Casimir bounds for spins 1 on a 9-site fragment of the face-centred cubic lattice

All 9 sites have spin s = 1. H = Σ J Sᵢ·Sⱼ over 16 bonds:
J = 1 on 1–2, 1–3, 1–4, 2–4, 2–5, 3–6, 3–7, 4–5, 4–7, 4–8, 5–8, 6–7, 6–9, 7–8, 7–9, 8–9
Bound E₀, the lowest of its 19,683 energies, by splitting H into solvable pieces.

Bounds are rounded outwards (lower ones down, upper ones up). Gaps, the slack and its shares come from the printed numbers.

If H is a sum of pieces, E₀ is at least the sum of their lowest eigenvalues. S(A) sums the spins on the sites A, so S(A)² = Σ s(s+1) + 2Σ Sᵢ·Sⱼ. Two such spins of sizes a and b, coupled to c (written a ⊗ b → c), have S(A)·S(B) = [c(c+1) − a(a+1) − b(b+1)]/2. Images are under (1 3)(2 6)(4 7)(5 9).

Minimizing each bond, E₀ ≥ −16×1×(1 + 1) = −32. That would need S₄·S(1,2,5,7,8) = −5×2 = −10, below its minimum −6.

A star is a site with some of its neighbours. A linear program shares the couplings among stars:
  0.5 S₄·S(1,2,5,7,8) ≥ −0.5×1×(5 + 1) = −3; likewise S₇·S(3,4,6,8,9)
  0.5 S₈·S(4,5,7,9) ≥ −0.5×1×(4 + 1) = −2.5
  0.5 S₁·S(2,3,4) ≥ −0.5×1×(3 + 1) = −2; likewise S₃·S(1,6,7)
  0.5 S₂·S(1,4,5) ≥ −0.5×1×(3 + 1) = −2; likewise S₆·S(3,7,9)
  0.5 S₅·S(2,4,8) ≥ −0.5×1×(3 + 1) = −2; likewise S₉·S(6,7,8)
Pairs in several pieces get their full J: 2×0.5 = 1 on 1–2, 1–3, 1–4, 2–4, 2–5, 4–5, 4–7, 4–8, 5–8 (and pairs equivalent by symmetry). So E₀ ≥ −2×3 − 2.5 − 2×2 − 2×2 − 2×2 = −20.5. No weights do better: ⟨Sᵢ·Sⱼ⟩ = −1 on 1–2, 1–4, 2–4, 3–6, 3–7, 4–5, 5–8, 6–7, 7–9, 8–9; −2 on 1–3, 2–5, 6–9; −1.5 on 4–7, 4–8, 7–8 obeys all such inequalities at this energy. But it makes S(4,7,8)² = 6 + 2×(−3×1.5) = −3, below its minimum 0.

Adding triangles:
  0.5 S₁·S(2,3,4) ≥ −0.5×1×(3 + 1) = −2; likewise S₃·S(1,6,7)
  0.5 S₅·S(2,4,8) ≥ −0.5×1×(3 + 1) = −2; likewise S₉·S(6,7,8)
  0.25 S(1,2,4)² ≥ 0; likewise S(3,6,7)²
  0.25 S(2,4,5)² ≥ 0; likewise S(6,7,9)²
  0.5 S(4,7,8)² ≥ 0
  0.5 S₈·S(5,9) ≥ −0.5×1×(2 + 1) = −1.5
Pairs in several pieces get their full J: 2×0.5 = 1 on 1–2, 1–3, 1–4, 2–4, 2–5, 4–5, 5–8 (and pairs equivalent by symmetry). Subtract the squares' s(s+1) terms, 4.5×2 = 9. So E₀ ≥ −2×2 − 2×2 − 1.5 − 9 = −18.5. Bicliques such as S(1,5)·S(2,4) gain nothing.

Any state's mean energy bounds E₀ from above. A collinear state with 2, 3, 4, 6, 8 down frustrates 2–4, 3–6, 4–8, 7–9 and gives −12×1 + 4×1 = −8. In a coupled state Sᵢ acts as gᵢS(A) (projection theorem), with g = 1 at first. Joining A to B adds the energy K times the product S(A)·S(B), where K = Σ J gᵢgⱼ over the bonds between them:
  Align S(1,5) to 2: g = 1/2.
  Align S(3,4) to 2: g = 1/2.
  Align S(6,8) to 2: g = 1/2.
  S(6,8) with S₉, 2 ⊗ 1 → 1: product (2 − 6 − 2)/2 = −3, K = 2×1×(1/2) = 1, energy −3; g scales by (6 − 3)/2 = 3/2 and −1/2.
  S(1,5) with S₂, 2 ⊗ 1 → 1: product (2 − 6 − 2)/2 = −3, K = 2×1×(1/2) = 1, energy −3; g scales by (6 − 3)/2 = 3/2 and −1/2.
  S(1,2,5) with S₇, 1 ⊗ 1 → 2: product (6 − 2 − 2)/2 = 1, K = 0, energy 0; g scales by 1/2 and 1/2.
  S(1,2,5,7) with S(6,8,9), 2 ⊗ 1 → 2: product (6 − 6 − 2)/2 = −1, K = 1×(3/8)×(3/4) + 2×1×(1/2)×(3/4) + 1×(−1/2)×(1/2) = 25/32, energy −25/32; g scales by (6 − 1)/6 = 5/6 and 1/6.
  S(1,2,5…9) with S(3,4), 2 ⊗ 2 → 0: product (0 − 6 − 6)/2 = −6, K = 3×1×(5/16)×(1/2) + 1×(−5/24)×(1/2) + 2×1×(1/8)×(1/2) + 2×1×(5/12)×(1/2) = 29/32, energy −5.4375.
So E₀ ≤ −2×3 − 25/32 − 5.4375 = −391/32, with S = 0.

method | certified E₀ | relative gap to −13.213
16 bonds | ≥ −32.000 | 142%
+ 87 stars | ≥ −20.500 | 55%
+ 7 triangles | ≥ −18.500 | 40%
+ 7 bicliques | ≥ −18.500 | 40%
+ mixtures of S(A)², S(B)², S(A)·S(B) (0.1 s) | ≥ −14.041 | 6.3%
SDP, ⟨O†O⟩ ≥ 0 for O linear in the spins (20 moments, <0.1 s) | ≥ −18.521 | 40%
SDP, O quadratic (366 moments, 0.1 s) | ≥ −13.591 | 2.9%
collinear | ≤ −8.000 | 39%
coupled | ≤ −12.218 | 7.5%
diagonalization (blocks ≤ 750, 0.3 s) | −13.214 to −13.213 | 0

Uncertified ⟨Sᵢ·Sⱼ⟩, averaged over images, in the ground state (coupled state in brackets): −1.141 (−0.938) on 1–2, −1.185 (−0.938) on 1–3, −1.108 (−1.094) on 1–4, 0.313 (0.125) on 2–4, −1.526 (−1.500) on 2–5, −0.487 (−0.344) on 4–5, −1.131 (−1.250) on 4–7, −0.498 (−0.375) on 4–8, −1.003 (−0.891) on 5–8. The last split's slack, −13.213 + 18.5 = 5.287, divides among its pieces by how far their means in that state (from unrounded correlations) exceed their minima:
piece | mean | minimum | share with images
0.25 S(2,4,5)² | 0.65 | 0 | 25%
0.25 S(1,2,4)² | 0.53 | 0 | 20%
0.5 S₅·S(2,4,8) | −1.51 | −2 | 19%
0.5 S(4,7,8)² | 0.87 | 0 | 16%
0.5 S₁·S(2,3,4) | −1.72 | −2 | 11%
0.5 S₈·S(5,9) | −1.00 | −1.5 | 9%

Diagonalization finds S = 0 for the ground state. It puts other total spins, led by 1, above −12.821, so at least 0.392 higher.